Raising a lower bound with batches of operators: 6 electrons in 5 orbitals of vinyl acetate with its O3–C4–C5–H10 dihedral at 180°

Vinyl acetate (C₄H₆O₂, SMILES C=COC(C)=O, with its heavy atoms numbered from the left), turned about its C4–C5 bond so that the dihedral O3–C4–C5–H10 is 180° (from 59°). Bond lengths in Å: C4–C5 1.50; C4–O6 1.20. We keep 6 electrons in 5 localized RHF/6-31G orbitals, and freeze the other 40. Filled in the mean field: 1 = σ(C4–C5), 2 = π(C4–O6), 3 = p(O6). Empty: 4 = π*(C4–O6), 5 = σ*(C4–C5).

Let a_p and b_p remove an up and a down electron from orbital p, and E_pq = a_p†a_q + b_p†b_q. Then H = Σ h_pq E_pq + ½ Σ (pq|rs) (E_pq E_rs − δ_qr E_ps) is defined by these rounded integrals, with h_pq = h_qp and (pq|rs) = (qp|rs) = (rs|pq). Any others are set to zero. That can drop small repulsion integrals. With that and the rounding, this H is only a model of the active space. Energies are in millihartree.
h11 = −2821, h22 = −2983, h33 = −3021, h44 = −2422, h55 = −1817, h13 = −119, h15 = −274, h24 = 221, h35 = 78
(11|11) = 709, (11|22) = 349, (11|33) = 305, (11|44) = 453, (11|55) = 638, (22|22) = 598, (22|33) = 591, (22|44) = 505, (22|55) = 348, (33|33) = 737, (33|44) = 464, (33|55) = 312, (44|44) = 546, (44|55) = 442, (55|55) = 625
(12|12) = 11, (13|13) = 4, (14|14) = 32, (15|15) = 153, (23|23) = 28, (24|24) = 146, (25|25) = 8, (34|34) = 12, (35|35) = 16, (45|45) = 27
(11|13) = −6, (11|15) = 30, (11|24) = 95, (11|35) = 35, (22|13) = 16, (22|15) = 73, (22|24) = −105, (22|35) = −36, (33|13) = 18, (33|15) = 53, (33|24) = −151, (33|35) = −63, (44|13) = 12, (44|15) = 108, (44|24) = 20, (44|35) = −9, (55|13) = −6, (55|15) = 9, (55|24) = 83, (55|35) = 34
(12|14) = 18, (12|25) = 9, (12|45) = 16, (13|15) = 16, (13|24) = −2, (14|25) = 15, (14|45) = 28, (15|24) = 34, (15|35) = −7, (23|25) = −3, (23|34) = −16, (23|45) = 4, (24|35) = 35, (25|34) = 3, (25|45) = 13, (34|45) = −2

E₀ is the lowest energy of this finite-basis H for N↑ = 3 up and N↓ = 3 down electrons. Write u_p = a_p†a_p and d_p = b_p†b_p for the occupations. ⟨H⟩ is linear in the moments, the expectation values of normal-ordered products, which make up the reduced density matrices (RDMs). As H is real, we can take the state to be real, so that a product and its adjoint have the same moment. We also average every state over exchanging up and down, so that ⟨d1⟩ = ⟨u1⟩ and so on. Minimizing ⟨H⟩ over all values of the moments that meet a chosen set of necessary conditions is a semidefinite program, and gives a lower bound (the variational 2-RDM method, or bootstrap).

The N-representability conditions that we impose are:
- Sum rules: ⟨(N↑ − 3)X⟩ = ⟨(N↓ − 3)X⟩ = 0, where X is 1, a_p†a_q or b_p†b_q.
- The square O†O has ⟨O†O⟩ ≥ 0 for every real combination O of the operators in a chosen basis, so that their moment matrix ⟨A†B⟩ is positive semidefinite. It has a block for each way of changing N↑ and N↓, up to exchanging them: a†a (with b†b and 1), a†b, aa, ba, a†a†, a†b†, a and a†. Complete blocks give the P (pair), Q (hole pair) and G (particle–hole) conditions.

For a cubic operator O, the three-body terms cancel in the anticommutator {O†, O} = O†O + OO†, which we take as its square. So ⟨{O†, O}⟩ ≥ 0 is one more condition on the same moments (Erdahl). Cubic operators in the basis get blocks of their own, with entries ⟨{A†, B}⟩. The blocks are a†aa (with b†ba) and b†aa, which if complete give the T2 condition, and aaa and baa, which give T1.

This H is small enough to diagonalize, so we do that first. To make a trial state, we take the main kets of the exact lowest state, and optimize and round their amplitudes. This trial state, which we don't normalize, gives an upper bound. In its kets, pq creates the singlet pair a_p†b_q† + a_q†b_p†, and pp creates a_p†b_p†.
ψ = 1000|11 22 33⟩ − 152|11 33 44⟩ − 79|22 33 55⟩ + 31|11 24 33⟩ − 20|11 24 35⟩ + 17|12 33 45⟩ − 17|22 33 44⟩ + 13|33 44 55⟩ − 9|11 22 44⟩ − 9|13 22 55⟩ + 8|11 35 44⟩ − 7|11 22 55⟩ + 6|11 22 35⟩ − 4|15 24 33⟩ + 4|15 33 44⟩ − 4|24 33 55⟩ + 2|11 24 55⟩ − 2|15 22 33⟩
Its energy is U ≈ −10751.837, and its correlation energy, counted from its first ket, is 40. The orbitals hold 1.99, 1.95, 2.00, 0.05 and 0.02 electrons, each rounded separately. By the gap we mean U minus the lower bound, and by a gain or loss a rise or fall of the lower bound. We also use E₀ to judge our progress and decide when to stop.

We start with every linear and quadratic operator in the basis. The bound is then −10753.716.

For a large molecule, one solve for each operator is too slow, so here we add batches of up to 6. A candidate is an operator or small group that would give its block a negative eigenvalue at the minimizer, and its square is that of the lowest eigenvector. In each round we shortlist up to 80 candidates, by cheap estimates that use ψ. Choices are made before rounding, and ties or very near ties are broken arbitrarily. Gains, losses and computed bounds follow from the rounded gaps, so a very small gain or loss shows as zero. Moments, matrix entries, weights and other diagnostics are each rounded from unrounded values, so they can disagree in the last digits, or show as zero when small. Numbers are computed in floating point unless they are called proved. Proved bounds are rounded outwards, and the windows between them come from the printed numbers, as do percentages. By the minimizer we mean the optimal moments, taken near their analytic centre if they aren't unique.

If a square averages to −v at the minimizer, forcing it up to zero should raise the bound by about kv²/2, where k is its stiffness. A new operator often gains more than that, since it allows other squares too. One extra solve gives the stiffness of every square: 1/k = gᵀ(∇²Φ)⁻¹g, where g is the gradient of that average with respect to the independent moments, and Φ = −μ Σ log det is the interior-point solver's barrier, summed over the blocks and scalar inequalities, at the central path's point with μ = gap/200.

Candidates can overlap, if they push the minimizer the same way. With C_ij = g_iᵀ(∇²Φ)⁻¹g_j, the overlap of two is C_ij/√(C_ii C_jj), and a batch's joint estimate is the maximum of w·v − wᵀCw/2 over weights w ≥ 0. We fill batches in several ways: by violation per operator, by estimate per operator, by whatever adds most to the joint estimate per operator, and by estimate within each of the two most promising blocks, if that gives a full batch that is new. We then solve again for each batch and keep the best. The gains of single candidates and pairs are shown only for comparison, and the pairs are mostly those with the lowest and highest overlaps.

The dual solution is a certificate: it writes ⟨H⟩ as the bound plus nonnegative terms, such as weighted squares. A term's slack is its value in ψ, so the slacks add up to the gap and show where the bound, or ψ, falls short. In a tight certificate, an operator's square can therefore have a large weight only if the operator nearly annihilates ψ. A certificate's split into squares isn't unique, so squares that we quote in different places can come from different splits.

Round 1. The gap is 1.879.
Terms with most slack, taking at most one from each block: the square of a1†a2 + b1†b2 − 0.94 a4†a5 − 0.94 b4†b5 + … with weight 38 has 0.57; the square of a2†a4† + 0.13 a1†a5† + 0.03 a3†a5† + … with weight 976 has 0.21.
The off-diagonal moments that lower the minimizer's energy most, relative to ψ, are ⟨a1†b1†b5a5⟩ = −0.083 (−0.078 in ψ; coefficient 306 in ⟨H⟩, counting every term with this moment), ⟨a2†b2†b4a4⟩ = −0.1506 (−0.1477 in ψ; coefficient 292 in ⟨H⟩), ⟨a1†b2†b5a4⟩ = −0.028 (−0.017 in ψ; coefficient 60 in ⟨H⟩) and ⟨a1†b2†b4a5⟩ = −0.024 (−0.020 in ψ; coefficient 136 in ⟨H⟩).
The candidates in any of the batches:
add | lowest eigenvector of the enlarged matrix | eigenvalue −v | eigenvector's square in ψ | k | kv²/2 | gain
b2†b5a1 | b2†b5a1 | −0.000067 | 0.00078 | 470000 | 0.001 | 0.002
b1†a2a1, b4†a4a2 | 0.9 b1†a2a1 + 0.4 b4†a4a2 | −0.00047 | 0.00010 | 480000 | 0.053 | 0.058
b1†a5a1, b1†a4a2, b2†a4a1 | 0.9 b1†a5a1 − 0.4 b1†a4a2 − 0.2 b2†a4a1 | −0.0011 | 0.00027 | 850000 | 0.51 | 0.393
b1†a5a1, b2†a4a1 | b1†a5a1 − 0.2 b2†a4a1 | −0.00087 | 0.00036 | 740000 | 0.28 | 0.197
b1†a5a2, b2†a5a1, b2†a4a2 | 0.8 b2†a4a2 − 0.6 b2†a5a1 − 0.2 b1†a5a2 | −0.00089 | 0.00034 | 1000000 | 0.40 | 0.416
b4†a4a2, b5†a4a1 | b4†a4a2 − 0.2 b5†a4a1 | −0.00089 | 0.00029 | 200000 | 0.079 | 0.108
b4a3a1, b1a4a1, b2a5a1, b2a4a2 | 0.8 b2a5a1 − 0.5 b2a4a2 + 0.2 b1a4a1 − 0.1 b4a3a1 | −0.00088 | 0.00032 | 930000 | 0.36 | 0.423
b1a4a2, b2a5a2 | b1a4a2 + 0.2 b2a5a2 | −0.00078 | 0.00036 | 310000 | 0.094 | 0.120
Some pairs of them:
one | other | overlap | gain from both
b1†a2a1, b4†a4a2 | b4a3a1, b1a4a1, b2a5a1, b2a4a2 | −0.26 | 0.487
b1†a5a1, b1†a4a2, b2†a4a1 | b1†a5a2, b2†a5a1, b2†a4a2 | 0.69 | 0.439
b1†a5a2, b2†a5a1, b2†a4a2 | b4a3a1, b1a4a1, b2a5a1, b2a4a2 | 0.75 | 0.453
b4†a4a2, b5†a4a1 | b1a4a2, b2a5a2 | 0.36 | 0.146
The batches:
filled by | candidates | sum of estimates | joint estimate | gain
most violated | b4†a4a2, b5†a4a1; b1†a5a1, b2†a4a1; b1a4a2, b2a5a2 | 0.453 | 0.30 | 0.199
highest estimates | b1†a5a1, b1†a4a2, b2†a4a1; b1†a5a2, b2†a5a1, b2†a4a2 | 0.91 | 0.56 | 0.439
best joint estimate | b1†a5a1, b1†a4a2, b2†a4a1; b1†a2a1, b4†a4a2; b2†b5a1 | 0.564 | 0.61 | 0.440
block baa only | b4a3a1, b1a4a1, b2a5a1, b2a4a2; b1a4a2, b2a5a2 | 0.454 | 0.36 | 0.423
We keep b2†b5a1, b1†a2a1, b1†a5a1, b1†a4a2, b2†a4a1 and b4†a4a2.

Round 2. The gap is 1.439.
The candidates in any of the batches:
add | eigenvector | −v | in ψ | k | kv²/2 | gain
b4†b3a1 | b2†b5a1 − 0.02 b4†b3a1 | −0.00012 | 0.00041 | 380000 | 0.003 | 0.002
b2†a5a4, b4†a5a2, b5†a4a2 | 0.9 b5†a4a2 + 0.4 b4†a5a2 − 0.07 b1†a5a1 − 0.07 b2†a5a4 + … | −0.0013 | 0.00031 | 160000 | 0.14 | 0.131
b4†a5a4 | 0.8 b1†a5a1 − 0.5 b1†a4a2 − 0.3 b4†a5a4 − 0.2 b2†a4a1 | −0.00015 | 0.00027 | 1700000 | 0.019 | 0.035
b5†a3a1 | 0.8 b1†a5a1 − 0.5 b1†a4a2 − 0.2 b2†a4a1 + 0.009 b5†a3a1 | −0.000083 | 0.00012 | 10000000 | 0.034 | 0.037
b5†a4a1, b5†a5a2 | 0.7 b4†a4a2 − 0.6 b5†a5a2 + 0.3 b1†a2a1 − 0.2 b5†a4a1 | −0.00095 | 0.00061 | 120000 | 0.054 | 0.075
b2a2a1, b4a4a1, b5a5a1 | 0.9 b5a5a1 − 0.4 b4a4a1 − 0.07 b2a2a1 | −0.0011 | 0.00039 | 180000 | 0.11 | 0.092
b5a4a1, b4a5a1, b5a5a2 | 0.8 b5a4a1 + 0.6 b4a5a1 + 0.2 b5a5a2 | −0.00078 | 0.00075 | 99000 | 0.030 | 0.037
Some pairs of them:
one | other | overlap | gain from both
b4†b3a1 | b4†a5a4 | −0.49 | 0.063
b2†a5a4, b4†a5a2, b5†a4a2 | b2a2a1, b4a4a1, b5a5a1 | 0.85 | 0.131
b5†a3a1 | b2a2a1, b4a4a1, b5a5a1 | −0.03 | 0.130
b5†a4a1, b5†a5a2 | b5a4a1, b4a5a1, b5a5a2 | 0.92 | 0.075
The batches:
filled by | candidates | sum of estimates | joint estimate | gain
most violated | b5†a4a1, b5†a5a2; b2†a5a4, b4†a5a2, b5†a4a2; b4†a5a4 | 0.213 | 0.24 | 0.231
highest estimates | b2†a5a4, b4†a5a2, b5†a4a2; b2a2a1, b4a4a1, b5a5a1 | 0.25 | 0.14 | 0.131
best joint estimate | b2†a5a4, b4†a5a2, b5†a4a2; b5†a4a1, b5†a5a2; b4†b3a1 | 0.197 | 0.27 | 0.248
block b†aa only | b2†a5a4, b4†a5a2, b5†a4a2; b5†a3a1; b5†a4a1, b5†a5a2 | 0.228 | 0.26 | 0.257
block baa only | b2a2a1, b4a4a1, b5a5a1; b5a4a1, b4a5a1, b5a5a2 | 0.140 | 0.18 | 0.147
We keep b2†a5a4, b4†a5a2, b5†a3a1, b5†a4a1, b5†a4a2 and b5†a5a2.

Round 3. The gap is 1.182.
Slack in each block or other part of the certificate, leaving out any that rounds to zero: a†a 0.42, a†b 0.08, ba 0.05, a†a† 0.16, a†b† 0.28, a†aa 0.02, b†aa 0.17.
Terms with most slack: the square of a2†a4 + b2†b4 + 0.88 u1 − 1.88 + … with weight 142 has 0.22; the square of a2†a4† + 0.33 a1†a5† + 0.03 a3†a5† + … with weight 924 has 0.14; the square of a1†b5† − a5†b1† + 0.34 a3†b5† − 0.34 a5†b3† + … with weight 69 has 0.10.
Off the diagonal, the energy is lowered most by ⟨a1†b2†b4a5⟩ = −0.025 (−0.020 in ψ; coefficient 136 in ⟨H⟩), ⟨a1†b2†b5a4⟩ = −0.026 (−0.017 in ψ; coefficient 60 in ⟨H⟩) and ⟨a2†b3†b5a4⟩ = −0.023 (−0.019 in ψ; coefficient 140 in ⟨H⟩).
The candidates in any of the batches:
add | eigenvector | −v | in ψ | k | kv²/2 | gain
b1†b5a2 | b2†b5a1 + 0.09 b1†b5a2 | −0.00025 | 0.00057 | 450000 | 0.014 | 0.009
b4†b3a1 | b2†b5a1 − 0.02 b4†b3a1 | −0.00040 | 0.00041 | 500000 | 0.040 | 0.023
b1†a5a3 | 0.7 b1†a5a1 + 0.6 b1†a5a3 − 0.4 b1†a4a2 − 0.2 b2†a4a1 + … | −0.00038 | 0.00023 | 450000 | 0.032 | 0.060
b1†a5a4 | 0.7 b5†a5a2 − 0.6 b4†a4a2 − 0.3 b1†a2a1 − 0.018 b1†a5a4 + … | −0.00022 | 0.00064 | 980000 | 0.024 | 0.026
b2†a5a2, b3†a5a1 | 0.6 b3†a5a1 + 0.6 b2†a5a2 + 0.4 b1†a4a2 − 0.3 b1†a5a1 + … | −0.00047 | 0.00035 | 280000 | 0.031 | 0.033
b3†a5a4 | 0.9 b5†a5a2 − 0.2 b4†a4a2 + 0.2 b5†a4a1 − 0.03 b3†a5a4 + … | −0.00052 | 0.00068 | 470000 | 0.064 | 0.065
b5†a4a3 | b5†a5a2 + 0.2 b5†a4a1 − 0.1 b1†a2a1 + 0.1 b5†a4a3 + … | −0.00035 | 0.00064 | 450000 | 0.028 | 0.039
b5a2a1, b3a4a1 | b5a2a1 − 0.2 b3a4a1 | −0.00041 | 0.00017 | 260000 | 0.022 | 0.021
b5a3a1, b1a5a1, b1a5a3, b3a5a3 | 0.7 b1a5a1 + 0.6 b1a5a3 − 0.3 b5a3a1 − 0.2 b3a5a3 | −0.00072 | 0.00023 | 580000 | 0.15 | 0.114
b1a4a1, b1a5a2, b3a5a2, b1a4a3 | b1a5a2 − 0.2 b3a5a2 + 0.2 b1a4a1 + 0.1 b1a4a3 | −0.00079 | 0.00017 | 370000 | 0.12 | 0.125
Some pairs of them:
one | other | overlap | gain from both
b1†b5a2 | b4†b3a1 | 0.82 | 0.049
b1†b5a2 | b5a2a1, b3a4a1 | 0.44 | 0.021
b4†b3a1 | b1a4a1, b1a5a2, b3a5a2, b1a4a3 | −0.55 | 0.232
b3†a5a4 | b5†a4a3 | 0.90 | 0.159
The batches:
filled by | candidates | sum of estimates | joint estimate | gain
most violated | b3†a5a4; b4†b3a1; b1†a5a3; b5†a4a3; b1†b5a2; b1†a5a4 | 0.202 | 0.15 | 0.366
highest estimates | b3†a5a4; b4†b3a1; b5a3a1, b1a5a1, b1a5a3, b3a5a3 | 0.254 | 0.26 | 0.182
best joint estimate | b3†a5a4; b4†b3a1; b1a4a1, b1a5a2, b3a5a2, b1a4a3 | 0.224 | 0.35 | 0.256
block baa only | b5a3a1, b1a5a1, b1a5a3, b3a5a3; b5a2a1, b3a4a1 | 0.172 | 0.15 | 0.123
block b†aa only | b3†a5a4; b1†a5a3; b5†a4a3; b1†a5a4; b2†a5a2, b3†a5a1 | 0.179 | 0.11 | 0.301
We keep b1†b5a2, b4†b3a1, b1†a5a3, b1†a5a4, b3†a5a4 and b5†a4a3. To see why b2†b5a1 and b4†b3a1 go together, note that b2†b5a1|11 24 35⟩ = −b4†b3a1|11 22 33⟩. These kets have amplitudes −20 and 1000 in ψ, so they cancel in b2†b5a1 − 0.02 b4†b3a1. Its square averages to 0.00041 in ψ, against 0.00078 for b2†b5a1 alone. The new certificate has b4†b3a1 in the square of b2†b5a1 + 0.07 b1†b5a2 − 0.02 b4†b3a1, with weight 306.

Round 4. The gap is 0.816.
Slack by part: a†a 0.27, a†b 0.08, ba 0.05, a†a† 0.12, a†b† 0.10, a†aa 0.06, b†aa 0.14.
The candidates in any of the batches:
add | eigenvector | −v | in ψ | k | kv²/2 | gain
b2†b3a1 | b2†b5a1 + 0.07 b1†b5a2 + 0.06 b2†b3a1 + … | −0.000087 | 0.00013 | 5700000 | 0.022 | 0.022
b2†b1a5 | b2†b5a1 − 0.2 b2†b1a5 + 0.06 b1†b5a2 + … | −0.000066 | 0.00019 | 7600000 | 0.017 | 0.018
b1†a5a2 | b5†a5a2 + 0.1 b5†a4a3 + 0.1 b5†a4a1 + 0.05 b1†a5a2 + … | −0.000078 | 0.000094 | 5600000 | 0.017 | 0.025
b1†a5a2, b2†a4a2 | b2†a4a2 + 0.2 b1†a2a1 − 0.2 b1†a5a2 + 0.03 b5†a5a2 + … | −0.00086 | 0.00015 | 410000 | 0.15 | 0.183
b2†a2a1 | 0.7 b5†a4a2 + 0.5 b2†a2a1 − 0.5 b1†a5a1 + 0.2 b4†a5a2 + … | −0.00029 | 0.00024 | 530000 | 0.022 | 0.031
b2†a3a1, b4†a5a1 | 0.9 b4†a5a1 − 0.2 b1†a2a1 − 0.1 b5†a5a2 + 0.1 b2†a3a1 + … | −0.0011 | 0.00014 | 290000 | 0.18 | 0.198
b3†a5a1 | 0.7 b1†a5a1 − 0.6 b3†a5a1 − 0.2 b1†a4a2 − 0.2 b2†a4a1 + … | −0.00024 | 0.00026 | 410000 | 0.012 | 0.023
b4†a5a1 | 0.9 b4†a5a1 − 0.4 b1†a2a1 − 0.2 b5†a5a2 − 0.2 b4†a4a2 + … | −0.00062 | 0.00047 | 280000 | 0.054 | 0.045
b4†a5a4 | 0.6 b1†a5a1 − 0.6 b1†a4a2 + 0.4 b1†a5a3 − 0.4 b4†a5a4 + … | −0.00028 | 0.000079 | 720000 | 0.028 | 0.047
b5a2a1, b3a4a1 | b5a2a1 − 0.1 b3a4a1 | −0.00058 | 0.00017 | 510000 | 0.086 | 0.084
Some pairs of them:
one | other | overlap | gain from both
b1†a5a2 | b5a2a1, b3a4a1 | −0.20 | 0.117
b1†a5a2, b2†a4a2 | b2†a2a1 | −0.14 | 0.214
b1†a5a2, b2†a4a2 | b5a2a1, b3a4a1 | 0.70 | 0.186
b2†a3a1, b4†a5a1 | b5a2a1, b3a4a1 | 0.71 | 0.199
The batches:
filled by | candidates | sum of estimates | joint estimate | gain
most violated | b4†a5a1; b1†a5a2, b2†a4a2; b5a2a1, b3a4a1; b2†a2a1 | 0.312 | 0.20 | 0.219
highest estimates | b2†a3a1, b4†a5a1; b1†a5a2, b2†a4a2; b5a2a1, b3a4a1 | 0.416 | 0.21 | 0.267
best joint estimate | b2†a3a1, b4†a5a1; b2†b3a1; b1†a5a2; b3†a5a1; b2†b1a5 | 0.248 | 0.24 | 0.241
block b†aa only | b2†a3a1, b4†a5a1; b1†a5a2, b2†a4a2; b4†a5a4; b2†a2a1 | 0.380 | 0.22 | 0.282
We keep b1†a5a2, b2†a2a1, b2†a3a1, b2†a4a2, b4†a5a1 and b4†a5a4.

Round 5. The gap is 0.534.
The candidates in any of the batches:
add | eigenvector | −v | in ψ | k | kv²/2 | gain
a5†a2a1 | b2†b5a1 + 0.1 b1†b5a2 − 0.01 a5†a2a1 + … | −0.000080 | 0.00015 | 6500000 | 0.021 | 0.019
b2†b1a1 | b2†b5a1 + 0.08 b1†b5a2 + 0.04 b2†b1a1 + … | −0.000043 | 0.00017 | 13000000 | 0.012 | 0.011
b2†b3a1 | b2†b5a1 + 0.08 b1†b5a2 + 0.06 b2†b3a1 + … | −0.000089 | 0.00012 | 6900000 | 0.027 | 0.025
b2†b1a5 | b2†b5a1 − 0.1 b2†b1a5 + 0.08 b1†b5a2 + … | −0.000035 | 0.00017 | 14000000 | 0.009 | 0.009
b4†b5a1 | b2†b5a1 − 0.3 b4†b5a1 + 0.08 b1†b5a2 + … | −0.00014 | 0.00018 | 900000 | 0.009 | 0.019
b4†b5a5 | b2†b5a1 + 0.08 b1†b5a2 + 0.03 b4†b5a5 + … | −0.000036 | 0.00018 | 10000000 | 0.006 | 0.008
b1†a4a1 | 0.7 b4†a5a1 − 0.6 b1†a4a1 + 0.4 b1†a2a1 + 0.09 b2†a3a1 + … | −0.00026 | 0.00014 | 400000 | 0.014 | 0.019
b1†a3a2 | 0.9 b1†a2a1 + 0.3 b2†a4a2 + 0.1 b1†a3a2 − 0.1 b4†a5a1 + … | −0.00011 | 0.000016 | 3000000 | 0.018 | 0.018
b2†a3a2 | 0.5 b1†a5a3 + 0.5 b5†a4a2 − 0.5 b1†a4a2 − 0.4 b2†a3a2 + … | −0.00021 | 0.00012 | 510000 | 0.011 | 0.020
b2†a4a3 | 0.9 b1†a5a3 + 0.4 b4†a5a4 − 0.2 b2†a4a3 + 0.2 b5†a4a2 + … | −0.00021 | 0.00013 | 290000 | 0.006 | 0.009
b3†a2a1 | 0.6 b4†a4a2 − 0.6 b3†a2a1 − 0.3 b1†a2a1 + 0.2 b2†a4a2 + … | −0.00023 | 0.00010 | 360000 | 0.010 | 0.015
b3†a4a2 | 0.6 b3†a4a2 + 0.6 b5†a4a2 − 0.2 b2†a2a1 + 0.2 b4†a5a4 + … | −0.00019 | 0.00024 | 180000 | 0.003 | 0.006
b3†a5a2 | 0.9 b5†a5a2 + 0.3 b4†a4a2 + 0.2 b4†a5a1 + 0.06 b3†a5a2 + … | −0.000080 | 0.000022 | 5700000 | 0.018 | 0.025
b4†a3a2 | 0.9 b1†a5a3 + 0.3 b4†a5a4 + 0.1 b5†a4a2 + 0.024 b4†a3a2 + … | −0.00021 | 0.00013 | 290000 | 0.006 | 0.007
b4†a4a3 | 0.6 b1†a5a3 − 0.5 b1†a4a2 + 0.5 b5†a4a2 − 0.4 b4†a4a3 + … | −0.00024 | 0.00016 | 390000 | 0.011 | 0.022
b4†a5a3 | 0.9 b4†a5a1 − 0.3 b5†a5a2 − 0.2 b4†a5a3 + 0.1 b2†a3a1 + … | −0.00014 | 0.000040 | 3600000 | 0.035 | 0.050
b5†a2a1 | 0.9 b2†a4a2 − 0.3 b5†a5a2 + 0.3 b4†a4a2 + 0.011 b5†a2a1 + … | −0.000075 | 0.000029 | 15000000 | 0.042 | 0.023
b5†a5a4 | 0.8 b4†a5a1 − 0.5 b5†a5a4 − 0.3 b2†a4a2 − 0.1 b4†a4a2 + … | −0.00021 | 0.00022 | 560000 | 0.012 | 0.027
Some pairs of them:
one | other | overlap | gain from both
b2†b1a5 | b4†b5a5 | 0.93 | 0.010
b1†a4a1 | b3†a4a2 | −0.37 | 0.030
b2†a4a3 | b4†a3a2 | 0.98 | 0.017
b2†a4a3 | b4†a4a3 | 0.49 | 0.023
The batches:
filled by | candidates | sum of estimates | joint estimate | gain
most violated | b1†a4a1; b4†a4a3; b3†a2a1; b2†a4a3; b2†a3a2; b4†a3a2 | 0.058 | 0.033 | 0.063
highest estimates | b5†a2a1; b4†a5a3; b2†b3a1; a5†a2a1; b3†a5a2; b1†a3a2 | 0.161 | 0.15 | 0.172
best joint estimate | b5†a2a1; b1†a3a2; b4†a5a3; b3†a5a2; b1†a4a1; b3†a4a2 | 0.130 | 0.18 | 0.197
block b†aa only | b5†a2a1; b4†a5a3; b3†a5a2; b1†a3a2; b1†a4a1; b5†a5a4 | 0.139 | 0.15 | 0.197
block a†aa only | b2†b3a1; a5†a2a1; b2†b1a1; b4†b5a1; b2†b1a5; b4†b5a5 | 0.084 | 0.053 | 0.088
We keep b1†a4a1, b1†a3a2, b3†a4a2, b3†a5a2, b4†a5a3 and b5†a2a1.

Round 6. The gap is 0.337.
Slack by part: a†a 0.121, a†b 0.015, ba 0.025, a†a† 0.035, a†b† 0.074, a†aa 0.005, b†aa 0.062.
Terms with most slack: the square of a2†a4 + b2†b4 + 0.55 u1 − 1.49 + … with weight 233 has 0.09; the square of a2†a4† + 0.57 a1†a5† + 0.41 a3†a5† − 0.09 a1†a3† with weight 162 has 0.025.
The candidates in any of the batches:
add | eigenvector | −v | in ψ | k | kv²/2 | gain
a2†a5a1 | b2†b5a1 + 0.2 a2†a5a1 + 0.08 b1†b5a2 + … | −0.000044 | 0.00019 | 1400000 | 0.001 | 0.002
a5†a2a1 | b2†b5a1 + 0.1 b1†b5a2 − 0.008 a5†a2a1 + … | −0.000055 | 0.00014 | 6400000 | 0.010 | 0.004
b2†b1a1 | b2†b5a1 + 0.09 b1†b5a2 + 0.03 b2†b1a1 + … | −0.000032 | 0.00017 | 8700000 | 0.004 | 0.002
b2†b3a1 | b2†b5a1 + 0.09 b1†b5a2 + 0.06 b2†b3a1 + … | −0.000079 | 0.00012 | 6400000 | 0.020 | 0.008
b2†b1a5 | b2†b5a1 − 0.1 b2†b1a5 + 0.09 b1†b5a2 + … | −0.000020 | 0.00017 | 10000000 | 0.002 | 0.001
b4†b5a1 | b2†b5a1 − 0.2 b4†b5a1 + 0.08 b1†b5a2 + … | −0.000046 | 0.00016 | 7700000 | 0.008 | 0.003
b1†a4a3 | 0.7 b5†a5a2 + 0.5 b4†a5a1 + 0.4 b2†a4a2 + 0.2 b1†a4a3 + … | −0.000050 | 0.000049 | 6300000 | 0.008 | 0.018
b2†a5a1 | 0.9 b4†a5a1 − 0.4 b2†a5a1 + 0.2 b5†a5a2 + 0.1 b1†a2a1 + … | −0.000077 | 0.000056 | 3000000 | 0.009 | 0.019
b2†a5a2, b3†a5a1 | 0.6 b2†a5a2 + 0.5 b3†a5a1 + 0.5 b1†a5a3 + 0.3 b4†a5a4 + … | −0.00023 | 0.000027 | 460000 | 0.012 | 0.026
b2†a4a3 | 0.7 b1†a5a3 − 0.5 b3†a4a2 − 0.3 b5†a4a2 − 0.2 b2†a4a3 + … | −0.00014 | 0.000048 | 650000 | 0.006 | 0.012
b3†a2a1 | 0.6 b4†a4a2 − 0.6 b3†a2a1 − 0.5 b1†a2a1 + 0.2 b2†a4a2 + … | −0.00011 | 0.000080 | 570000 | 0.003 | 0.010
b3†a4a3 | 0.9 b5†a5a2 + 0.3 b1†a2a1 + 0.3 b3†a4a3 + 0.2 b2†a4a2 + … | −0.000051 | 0.000043 | 8400000 | 0.011 | 0.024
b4†a3a1 | b4†a5a1 + 0.1 b2†a3a1 − 0.1 b4†a5a3 − 0.007 b4†a3a1 + … | −0.000047 | 0.000047 | 7300000 | 0.008 | 0.014
b4†a4a1 | 0.7 b2†a2a1 + 0.6 b4†a4a1 − 0.4 b1†a5a1 + 0.1 b4†a5a2 + … | −0.00011 | 0.000013 | 1100000 | 0.007 | 0.009
b4†a3a2 | 0.7 b1†a5a3 − 0.5 b3†a4a2 − 0.4 b5†a4a2 + 0.023 b4†a3a2 + … | −0.00016 | 0.000039 | 710000 | 0.009 | 0.017
b5†a5a1 | 0.7 b1†a5a1 − 0.5 b1†a4a2 + 0.3 b1†a5a3 + 0.2 b5†a5a1 + … | −0.000020 | 0.000056 | 9100000 | 0.002 | 0.004
b5†a3a2 | 0.9 b5†a5a2 + 0.4 b2†a4a2 + 0.1 b5†a4a1 − 0.009 b5†a3a2 + … | −0.000069 | 0.000057 | 5000000 | 0.012 | 0.023
Some pairs of them:
one | other | overlap | gain from both
a2†a5a1 | b3†a2a1 | −0.28 | 0.014
b4†b5a1 | b4†a3a1 | 0.11 | 0.016
b2†a4a3 | b4†a3a2 | 0.97 | 0.025
b4†a3a1 | b5†a3a2 | 0.88 | 0.026
The batches:
filled by | candidates | sum of estimates | joint estimate | gain
most violated | b4†a3a2; b2†a4a3; b2†a5a2, b3†a5a1; b3†a2a1; b4†a4a1 | 0.037 | 0.021 | 0.065
highest estimates | b2†b3a1; b5†a3a2; b3†a4a3; a5†a2a1; b2†a5a1; b4†a3a2 | 0.071 | 0.041 | 0.069
best joint estimate | b2†b3a1; b5†a3a2; b4†a3a2; b4†a4a1; b2†a5a1; b5†a5a1 | 0.059 | 0.047 | 0.068
block b†aa only | b5†a3a2; b3†a4a3; b2†a5a1; b4†a3a2; b4†a3a1; b1†a4a3 | 0.057 | 0.022 | 0.068
block a†aa only | b2†b3a1; a5†a2a1; b4†b5a1; b2†b1a1; b2†b1a5; a2†a5a1 | 0.045 | 0.021 | 0.046
We keep a5†a2a1, b2†b3a1, b2†a5a1, b3†a4a3, b4†a3a2 and b5†a3a2. The new certificate has a5†a2a1 in the square of b2†b5a1 + 0.11 b1†b5a2 + 0.06 b2†b3a1 − 0.008 a5†a2a1 + …, with weight 213.

Round 7. The gap is 0.268.
The candidates in any of the batches:
add | eigenvector | −v | in ψ | k | kv²/2 | gain
a2†a5a1 | b2†b5a1 + 0.2 a2†a5a1 + 0.1 b1†b5a2 + 0.05 b2†b3a1 + … | −0.000083 | 0.000083 | 760000 | 0.003 | 0.008
b1†b5a4 | b2†b5a1 + 0.1 b1†b5a2 + 0.06 b2†b3a1 + 0.003 b1†b5a4 + … | −0.000011 | 0.000062 | 61000000 | 0.004 | 0.002
b2†b1a1 | b2†b5a1 + 0.1 b1†b5a2 + 0.06 b2†b3a1 + 0.04 b2†b1a1 + … | −0.000043 | 0.000046 | 20000000 | 0.018 | 0.010
b2†b1a5 | b2†b5a1 − 0.1 b2†b1a5 + 0.1 b1†b5a2 + 0.05 b2†b3a1 + … | −0.000030 | 0.000051 | 26000000 | 0.012 | 0.007
b4†b1a1 | b2†b5a1 + 0.1 b1†b5a2 + 0.06 b2†b3a1 − 0.004 b4†b1a1 + … | −0.000019 | 0.000058 | 34000000 | 0.006 | 0.004
b4†b5a5 | b2†b5a1 + 0.1 b1†b5a2 + 0.06 b2†b3a1 + 0.03 b4†b5a5 + … | −0.000027 | 0.000051 | 20000000 | 0.007 | 0.006
b2†a3a2 | 0.7 b1†a4a2 − 0.6 b5†a4a2 + 0.3 b2†a3a2 − 0.2 b2†a2a1 + … | −0.000094 | 0.000074 | 690000 | 0.003 | 0.006
b2†a5a2 | 0.7 b4†a5a4 + 0.5 b2†a5a2 + 0.3 b1†a5a3 + 0.3 b1†a4a2 + … | −0.000084 | 0.000018 | 1600000 | 0.006 | 0.016
b2†a4a3 | 0.5 b1†a4a2 + 0.5 b2†a4a3 − 0.4 b5†a4a2 − 0.3 b4†a5a4 + … | −0.000093 | 0.000047 | 1200000 | 0.005 | 0.006
b4†a2a1 | 0.6 b1†a4a2 + 0.5 b1†a5a3 − 0.4 b5†a4a2 + 0.018 b4†a2a1 + … | −0.000048 | 0.000024 | 5800000 | 0.007 | 0.008
b4†a3a1 | 0.8 b2†a5a1 − 0.5 b4†a5a1 − 0.2 b5†a5a2 − 0.015 b4†a3a1 + … | −0.000040 | 0.000011 | 5500000 | 0.004 | 0.007
b4†a4a1 | 0.6 b2†a2a1 − 0.5 b1†a5a1 + 0.5 b4†a4a1 + 0.1 b4†a5a2 + … | −0.000088 | 0.000015 | 1600000 | 0.006 | 0.007
b5†a5a4 | 0.8 b5†a5a4 + 0.6 b2†a4a2 − 0.1 b5†a5a2 − 0.1 b3†a4a3 + … | −0.00021 | 0.000015 | 180000 | 0.004 | 0.010
Some pairs of them:
one | other | overlap | gain from both
b2†b1a1 | b4†b1a1 | 0.32 | 0.015
b2†b1a5 | b4†b1a1 | 0.94 | 0.008
b4†b1a1 | b4†b5a5 | 0.96 | 0.007
b4†a3a1 | b4†a4a1 | −0.31 | 0.023
The batches:
filled by | candidates | sum of estimates | joint estimate | gain
most violated | b5†a5a4; b2†a3a2; b2†a4a3; b4†a4a1; b2†a5a2; a2†a5a1 | 0.027 | 0.017 | 0.045
highest estimates | b2†b1a1; b2†b1a5; b4†b5a5; b4†a2a1; b4†b1a1; b4†a4a1 | 0.056 | 0.034 | 0.037
best joint estimate | b2†b1a1; b4†a2a1; b2†a5a2; b4†b5a5; b4†a3a1; b4†a4a1 | 0.048 | 0.052 | 0.057
block b†aa only | b4†a2a1; b4†a4a1; b2†a5a2; b2†a4a3; b4†a3a1; b5†a5a4 | 0.032 | 0.032 | 0.068
block a†aa only | b2†b1a1; b2†b1a5; b4†b5a5; b4†b1a1; b1†b5a4; a2†a5a1 | 0.050 | 0.023 | 0.031
We keep b2†a5a2, b2†a4a3, b4†a2a1, b4†a3a1, b4†a4a1 and b5†a5a4. Note that b2†a5a1|11 24 35⟩ = −b4†a3a1|11 22 33⟩. These kets have amplitudes −20 and 1000 in ψ, so they cancel in b2†a5a1 − 0.02 b4†a3a1. Its square averages to 0.00036 in ψ, against 0.00073 for b2†a5a1 alone.

Round 8. The gap is 0.200.
The candidates in any of the batches:
add | eigenvector | −v | in ψ | k | kv²/2 | gain
b2†b1a1 | b2†b5a1 + 0.1 b1†b5a2 + 0.06 b2†b3a1 + 0.03 b2†b1a1 + … | −0.000014 | 0.000048 | 11000000 | 0.001 | 0.000
b1†a4a3 | 0.6 b1†a4a3 + 0.6 b1†a2a1 + 0.4 b4†a4a2 − 0.2 b5†a5a2 + … | −0.000031 | 0.000052 | 3200000 | 0.002 | 0.005
b2†a3a2 | 0.5 b2†a4a3 + 0.4 b5†a4a2 + 0.4 b2†a2a1 − 0.4 b2†a3a2 + … | −0.000041 | 0.000063 | 1500000 | 0.001 | 0.002
b2†a5a3 | 0.6 b5†a5a2 + 0.4 b2†a5a1 + 0.4 b2†a5a3 − 0.3 b5†a5a4 + … | −0.000031 | 0.000036 | 2100000 | 0.001 | 0.004
b3†a2a1 | 0.6 b2†a5a1 + 0.5 b3†a2a1 + 0.4 b1†a2a1 − 0.2 b2†a4a2 + … | −0.000044 | 0.000034 | 1500000 | 0.001 | 0.006
b3†a4a1 | 0.8 b1†a4a1 − 0.5 b2†a4a2 + 0.1 b1†a5a2 − 0.1 b3†a4a1 + … | −0.000030 | 0.0000066 | 9500000 | 0.004 | 0.008
b3†a5a1 | 0.6 b3†a5a1 + 0.5 b2†a5a2 + 0.4 b3†a4a2 + 0.3 b1†a5a3 + … | −0.000085 | 0.000016 | 1100000 | 0.004 | 0.005
b3†a3a2 | 0.6 b4†a4a2 − 0.5 b5†a5a2 + 0.4 b5†a5a4 − 0.3 b3†a3a2 + … | −0.000011 | 0.0000088 | 9700000 | 0.001 | 0.002
Some pairs of them:
one | other | overlap | gain from both
b2†b1a1 | b1†a4a3 | 0.12 | 0.005
b2†b1a1 | b2†a3a2 | −0.11 | 0.003
b1†a4a3 | b3†a2a1 | 0.41 | 0.009
b2†a5a3 | b3†a2a1 | 0.88 | 0.007
The batches:
filled by | candidates | sum of estimates | joint estimate | gain
most violated | b3†a5a1; b3†a2a1; b2†a3a2; b1†a4a3; b2†a5a3; b3†a4a1 | 0.013 | 0.009 | 0.030
highest estimates | b3†a4a1; b3†a5a1; b1†a4a3; b3†a2a1; b2†a3a2; b2†b1a1 | 0.013 | 0.010 | 0.027
best joint estimate | b3†a4a1; b3†a5a1; b3†a2a1; b3†a3a2; b2†b1a1; b2†a3a2 | 0.012 | 0.010 | 0.024
We keep b1†a4a3, b2†a3a2, b2†a5a3, b3†a2a1, b3†a4a1 and b3†a5a1. Since b3†a4a1 puts an electron into the nearly full p(O6), and its adjoint puts an electron into the nearly full σ(C4–C5), both nearly annihilate ψ, and its square averages to only 0.0070 there.

With 48 operators added, the bound is −10752.007 and the gap is 0.170. We stop here to keep the program small.

To judge what completing one block would gain, we can add up kv²/2 over the negative eigenvectors that it would have at the last minimizer:
block | lowest eigenvalue | Σ kv²/2 | gain
a†aa | −0.00024 | 0.16 | 0.131
b†aa | −0.000064 | 0.010 | 0.017
aaa | 0 | 0 | 0.000
baa | −0.00010 | 0.025 | 0.037
Completing every cubic block would leave a gap of 0.039.

Call an orbital full if it holds over 1.5 electrons in ψ, empty if under 0.5, and otherwise half-full. This is what the bound loses when a whole class of operators is taken out of the basis, leaving aside the constant and any linear operators:
takes electrons from | puts them into | operators | loss
full, full | empty | 8 | 0.071
empty, full | full | 19 | 0.345
full, full | full | 7 | 0.054
empty, empty | full | 3 | 0.063
empty, full | empty | 9 | 0.238
empty, empty | empty | 2 | 0.037

The sum-of-squares certificate for the conditions that we chose, rounded to rational numbers and verified in exact arithmetic, proves E₀ ≥ −10752.007. These are some of its main squares:
weight | operator | slack
223 | b2†b4 + 0.97 a2†a4 + 0.5 d1 − 1.44 + … | 0.066
607 | b2†a5a1 − 0.37 b1†a4a1 − 0.28 b4†a5a1 − 0.15 b2†a4a2 + … | 0.007
603 | b5†a5a4 + 0.6 b1†a4a1 − 0.15 b1†a2a1 + 0.12 b4†a4a2 + … | 0.007
455 | b5†a5a2 + 0.34 b4†a5a1 − 0.32 b1†a2a1 − 0.15 b1†a4a3 + … | 0.003
251 | b1†a5a3 + 0.57 b1†a5a1 − 0.36 b3†a4a2 + 0.36 b2†a5a2 + … | 0.006
136 | b2†a2a1 + 0.79 b4†a4a1 − 0.68 b1†a5a1 + 0.24 b2†a5a2 + … | 0.002
Since b1†a5a3 puts an electron into the nearly full σ(C4–C5), and its adjoint puts an electron into the nearly full p(O6), both nearly annihilate ψ, and its square averages to only 0.0066 there.

With the trial state, we have proved −10752.007 ≤ E₀ ≤ −10751.836, a window of 0.171, or 0.43% of ψ's correlation energy. Our earlier diagonalization gave E₀ ≈ −10751.873, so the lower bound is off by 0.134 and the upper by 0.037.